Weighted clusters for the mixed-spin (1, 1/2) Heisenberg model on a partly triangle-decorated maple-leaf lattice, J = (1, 1, 1, 1)

Spins 1 (A sites) and 1/2 (B sites) sit on the infinite maple-leaf lattice with an extra site joined to both ends of each bond of one kind. Its 2D cell has nine sites (A1 to A6, B1 to B3), and A5(0,−1) is A5 shifted by (0,−1) cells. Each cell's 21 bonds form four symmetry classes:
class 1, J₁ = 1: A1–A3, A1–A4, A2–A5(0,−1), A2–A6(−1,−1), A3–A4, A5–A6(−1,0) (original bonds, making triangles)
class 2, J₂ = 1: A1–A2, A3–A6, A4–A5 (original bonds, making dimers)
class 3, J₃ = 1: A1–B1, A2–B1, A3–B2, A4–B3, A5–B3, A6–B2 (making three-site paths)
class 4, J₄ = 1: A1–A5(0,−1), A1–A6, A2–A3(−1,−1), A2–A4, A3–A5, A4–A6(−1,0) (original bonds, making hexagons)
H = Σ J Sᵢ·Sⱼ counts each bond once, with ħ = 1. Bound the ground-state energy per site, e.

Bounds are rounded outwards (lower ones down, upper ones up). Unless stated otherwise, gaps and percentages come from the printed numbers.

Let c₁, c₂, c₃, c₄ be the means of ⟨S·S⟩ over each class. Then e = (2/3)c₁ + (1/3)c₂ + (2/3)c₃ + (2/3)c₄. Adding angular momenta shows 2c₁ + 2c₄ ≥ −5 on a four-arm star (A1, A3, A4, A6, A5(0,−1)) and c₁ + c₂ + 2c₃ + c₄ ≥ −7/2 on a braced square (A1, A2, B1, A4). Multiplying by 1/6 and 1/3 and summing gives e ≥ −2.0000.

Any state bounds e from above. These repeat a unit along the given cell vectors, perhaps with commuting or disjoint gates on top, so that interval arithmetic can evaluate them on the infinite lattice.
optimized unit | repeated by | e ≤
27 unentangled spins | (1,2) (1,−1) | −1.1572
27 spins with 63 commuting gates exp(−iθSᶻSᶻ), one a bond, in local axes | (1,2) (1,−1) | −1.3705
one 11-site, one 10-site and six 1-site clusters | (1,2) (1,−1) | −1.2925
one 11-site, one 10-site and six 1-site clusters joined by six 3-site and two 2-site gates | (1,2) (1,−1) | −1.3718

For Anderson's cluster bound, spread one cell's total couplings, 6 for c₁, 3 for c₂, 6 for c₃ and 6 for c₄, over the matching terms in a cluster, to make an operator W. Averaged over its symmetry copies, ⟨W⟩ = 9e in the ground state, so e ≥ λ/9 for its lowest eigenvalue λ. The weights can be tuned, and other terms added with weights that cancel over equivalent places, since neither changes that average. These are six of 49 clusters tried with tuned weights, each the best trade-off of bound and simplicity in its size range, except V, picked as a weaker contrast:
I, A1 with four of its six neighbours: A1, B1, A2, A4, A3
II, A1 with five of its six neighbours: A1, B1, A2, A5(0,−1), A4, A3
III, A1 with its six neighbours and one further site: A1, B1, A2, A4, A3, A6, A5(0,−1), B2
IV, A1 with its six neighbours and two further sites: A1, B1, A2, A4, A3, A6, A5(0,−1), A5, B3
V, a class-1 triangle with six of its nine neighbours: A1, A3, A4, A2, A5, A6, B1, B2, B3
VI, a triangle with seven of its nine neighbours: A1, A2, A4, B1, A3, A5, B3, A5(0,−1), A6, A3(−1,−1)

The table has certified lower bounds on e, with the number of free weights in brackets. The gap is from a row's best bound to the best trial state's energy, relative to that energy's magnitude, 1.3718.
cluster | sites | bonds by class | equal weights | tuned weights | added pair terms | added four-site terms | gap | seconds
I | 5 | 3+1+2+1 | −2.1195 | −1.8990 (3) | −1.8671 (5) | none free | 36% | <0.1
II | 6 | 4+1+2+2 | −1.8039 | −1.7405 (5) | −1.7384 (10) | −1.7383 (16) | 27% | 0.1
III | 8 | 4+2+4+3 | −1.7554 | −1.5799 (9) | −1.5658 (20) | −1.5538 (41) | 13% | 2
IV | 9 | 4+3+4+4 | −1.7976 | −1.5747 (11) | −1.5506 (32) | −1.5428 (128) | 12% | 30
V | 9 | 3+3+6+3 | −1.7156 | −1.7088 (1) | none free | none free | 25% | 0.6
VI | 10 | 4+3+4+5 | −1.7520 | −1.5687 (12) | −1.5397 (41) | not run | 12% | 19
On VI, tuned weights close 48% of the gap from −1.7520 and added pair terms 7.6%. The 8 sites of III beat the 9 of V by 0.155.

Number the sites of IV from 1 to 9. Each row's terms share its weight evenly.
for | terms | equal weight | mean in a ground state of that W | tuned weight
c₁ | 1–4 | 1.5 | −1.089 | 2.06
c₁ | 1–5 | 1.5 | 0.283 | 2.21
c₁ | 3–7 | 1.5 | −1.429 | 0.71
c₁ | 4–5 | 1.5 | −0.851 | 1.02
c₂ | 1–3 | 1 | 0.905 | 2.11
c₂ | 4–8 | 1 | 0.548 | 0.18
c₂ | 5–6 | 1 | −0.864 | 0.71
c₃ | 1–2 | 1.5 | −0.640 | 3.32
c₃ | 2–3 | 1.5 | −0.714 | 1.71
c₃ | 4–9 | 1.5 | −0.551 | 0.6
c₃ | 8–9 | 1.5 | −0.758 | 0.37
c₄ | 1–6 | 1.5 | −1.232 | 2.48
c₄ | 1–7 | 1.5 | −1.281 | 2.55
c₄ | 3–4 | 1.5 | −1.278 | 0.81
c₄ | 5–8 | 1.5 | −1.637 | 0.16
Equal weights let c₁ be −1.429 on 3–7 but 0.283 on the equivalent 1–5. Tuning gives these two terms the weights 0.71 and 2.2, and both means become −0.637 in a mixture of the tuned W's lowest states. For total Sᶻ = 0, 1, 2, 3, 4, W's lowest levels are −14.1724, −14.1724, −14.1724, −13.9758, −13.4622, and no other sector goes below the least of them. With these rounded weights, interval Cholesky factorization proves W ≥ −14.1724, so e ≥ −1.5748. The table's −1.5747 comes from a separate certificate, with the weights tuned to seven decimals.

That optimum still tells apart operators that the lattice makes equivalent. Added terms equalize the sets (a), (b) and (c) in turn, each the best of up to four tried, using six of the 21 further free weights.
set | added terms | mean just before its turn | weight
(a) | S·S on 1–8 | 0.589 | −1.06
(a) | S·S on 3–5 | 0.679 | 0.02
(a) | S·S on 4–6 | 0.737 | 1.04
(b) | S·S on 3–6 | −0.315 | 0.5
(b) | S·S on 3–8 | −0.621 | −0.19
(b) | S·S on 6–8 | −0.596 | −0.31
(c) | S·S on 2–4 | 0.408 | −1.38
(c) | S·S on 2–7 | 0.469 | 2.12
(c) | S·S on 5–9 | 0.376 | −0.74
The 15 earlier weights are now 2.43, 1.96, 1.08, 0.53, 2.76, −0.54, 0.78, 4, 1.53, 0.36, 0.11, 2.77, 2.86, 0.51, −0.14. With this rounding, W ≥ −13.9824, so e ≥ −1.5536, a gain of 0.0212. With unrounded weights, the three steps bring 20%, 38% and 41% of the gain (99% in all, owing to rounding). The table's −1.5506 comes from a separate certificate, with all 32 free weights tuned to seven decimals.

The best lower bound is the table's entry for VI with added pair terms, whose certificate isn't printed. So −1.5397 ≤ e ≤ −1.3718, which is 0.2146 to 0.3825 below the unentangled state's −1.1572. Diagonalizing 9 sites with periods (1,0) (0,1) gives an uncertified −1.0359, which the upper bound rules out for the infinite lattice.
uncertified mean | optimum of cluster VI | best trial state | difference × coefficient in e
c₁ | −0.6187 | −0.5716 | 0.0314
c₂ | 0.1954 | 0.1842 | −0.0037
c₃ | −0.5625 | −0.4721 | 0.0603
c₄ | −1.2259 | −1.1063 | 0.0797
The last column adds up to 0.1677, which differs from cluster VI's gap of 0.1679 owing to rounding.

Retuning cluster IV, without added terms, at other values of J₃ gives these bounds, beside its uncertified means:
J₃ | e ≥ | c₁ | c₂ | c₃ | c₄
0.25 | −1.3267 | −0.65 | −0.01 | −0.39 | −1.24
0.5 | −1.3990 | −0.65 | 0.07 | −0.47 | −1.25
0.75 | −1.4830 | −0.64 | 0.14 | −0.53 | −1.25
1.25 | −1.6716 | −0.63 | 0.26 | −0.59 | −1.26
1.5 | −1.7725 | −0.63 | 0.31 | −0.61 | −1.26
2 | −1.9825 | −0.63 | 0.40 | −0.64 | −1.26
Used as a trial state at another J₃, the original ground state has energy e + ((2/3)c₃)(J₃ − 1), which can't be below that row's bound. Since e ≤ −1.3718, J₃ = 2 gives c₃ ≥ (−1.9825 + 1.3718)/(2/3) ≥ −0.917 and J₃ = 0.25 gives c₃ ≤ (−1.3267 + 1.3718)/(−0.5) ≤ −0.090.